Hydrogen in a lens-shaped cavity and an electric field

Hard paraboloids keep an electron to r + z < 2 and r − z < 8, with H = −½∇² − 1/r − 0.2z, in atomic units. Enclose E, the lowest level with L_z = 0, in the 3D continuum.

Bounds are rounded outwards (lower ones down, upper ones up), as are the least and greatest ratios before they are added. Gaps come from the printed numbers.

The cavity runs from z = −4 to 1, so the free atom gives E ≥ −0.5 − 0.2.

With ξ = r + z, η = r − z and ψ = f(ξ)g(η), r(H − ε)ψ/ψ = α(ξ) + β(η) − 1, where
  αf = −ξf″ − f′ + (−0.05ξ² − ½εξ)f,
  βg = −ηg″ − g′ + (0.05η² − ½εη)g.
For positive f and g that vanish at the wall, min α + min β ≥ 1 proves E ≥ ε, and max α + max β ≤ 1 proves E ≤ ε, since (H − ε)ψ/ψ then has one sign (Barta). Put ξ = 2t in f and η = 8t in g, with derivatives in t from now on. When a quotient's numerator and denominator are expanded in t^j(1 − t)^(n − j), it is a weighted mean of the ratios of their coefficients.

At ε = −0.1:
  αf = −½t f″ − 0.5f′ + (0.1t − 0.2t²)f, and a finite α needs f″(1) = −f′(1),
  f = (1 − t)(22 − 9t + t²) = 22 − 31t + 10t² − t³,
  α = (15.5 − 2.3t − 5.3t² + 1.9t³ − 0.2t⁴)/(22 − 9t + t²),
  with ratios 15.5/22 ≈ 0.7045, 59.7/79 ≈ 0.7557, 80.8/106 ≈ 0.7623, 46.4/63 ≈ 0.7365, 9.6/14 ≈ 0.6857.
  βg = −0.125t g″ − 0.125g′ + (0.4t + 3.2t²)g, and a finite β needs g″(1) = −g′(1),
  g = (1 − t)(11 − 17t + 8t²) = 11 − 28t + 25t² − 8t³,
  β = (3.5 − 4.6t + 28.4t² − 51.2t³ + 25.6t⁴)/(11 − 17t + 8t²),
  with ratios 3.5/11 ≈ 0.3182, 9.4/27 ≈ 0.3481, 35.6/23 ≈ 1.5478, 5.8/9 ≈ 0.6444, 1.7/2 ≈ 0.8500.
Since 0.685 + 0.318 > 1, E ≥ −0.1.

At ε = 0.2:
  αf = −½t f″ − 0.5f′ − (0.2t + 0.2t²)f,
  f = (1 − t)(3 − t) = 3 − 4t + t²,
  α = (2 − 0.6t − 0.4t² + 0.2t³)/(3 − t),
  with ratios 2/3 ≈ 0.667, 5.4/8 ≈ 0.675, 4.4/7 ≈ 0.629, 1.2/2 ≈ 0.600.
  βg = −0.125t g″ − 0.125g′ − (0.8t − 3.2t²)g,
  g = (1 − t)(9 − 9t − 9t² + 22t³ − 15t⁴ + 4t⁵) = 9 − 18t + 31t³ − 37t⁴ + 19t⁵ − 4t⁶,
  β = (2.25 − 4.95t + 3.375t² + 19.775t³ − 64.4t⁴ + 82.4t⁵ − 51.2t⁶ + 12.8t⁷)/(9 − 9t − 9t² + 22t³ − 15t⁴ + 4t⁵),
  with ratios 2.25/9 ≈ 0.250, 10.8/54 ≈ 0.200, 20.925/126 ≈ 0.166, 41.15/157 ≈ 0.262, 28.2/118 ≈ 0.239, 14.6/55 ≈ 0.265, 2.425/15 ≈ 0.162, 0.05/2 ≈ 0.025.
Since 0.68 + 0.27 < 1, E ≤ 0.2.

Polynomials fitted to flatten α and β do better, and are checked exactly. Numerical solutions guide the fits and each ε. The ranges are taken at ε ≈ E, and gaps are relative to the rise 0.565 above the free level. Degrees 2 and 3 gave no enclosure.
degree | range of α | range of β | lower | upper | relative gap | seconds
4 | 0.0066 | 0.12 | −0.13 | 0.16 | 0.51 | 0.3
6 | 1.1e-5 | 0.012 | 0.057 | 0.074 | 0.030 | 0.2
8 | 2.5e-8 | 0.0010 | 0.0644 | 0.0658 | 0.0025 | 0.1
11 | 2.2e-12 | 4.6e-6 | 0.0651458 | 0.0651517 | 1.0e-5 | 0.2
15 | 2.3e-15 | 1.2e-9 | 0.0651486677 | 0.0651486693 | 2.8e-9 | 0.2
α and β approach the separation constants 0.6925 and 0.3075 (uncertified).

Varying the coefficient of z:
coefficient of z | lower | upper
0.2 | −0.33400 | −0.33399
0 | −0.09328 | −0.09327
−0.2 | 0.06514 | 0.06515
−0.4 | 0.17778 | 0.17779
E is concave in that coefficient, so at −0.2 the chords give −0.80 ≤ ⟨z⟩ ≤ −0.56.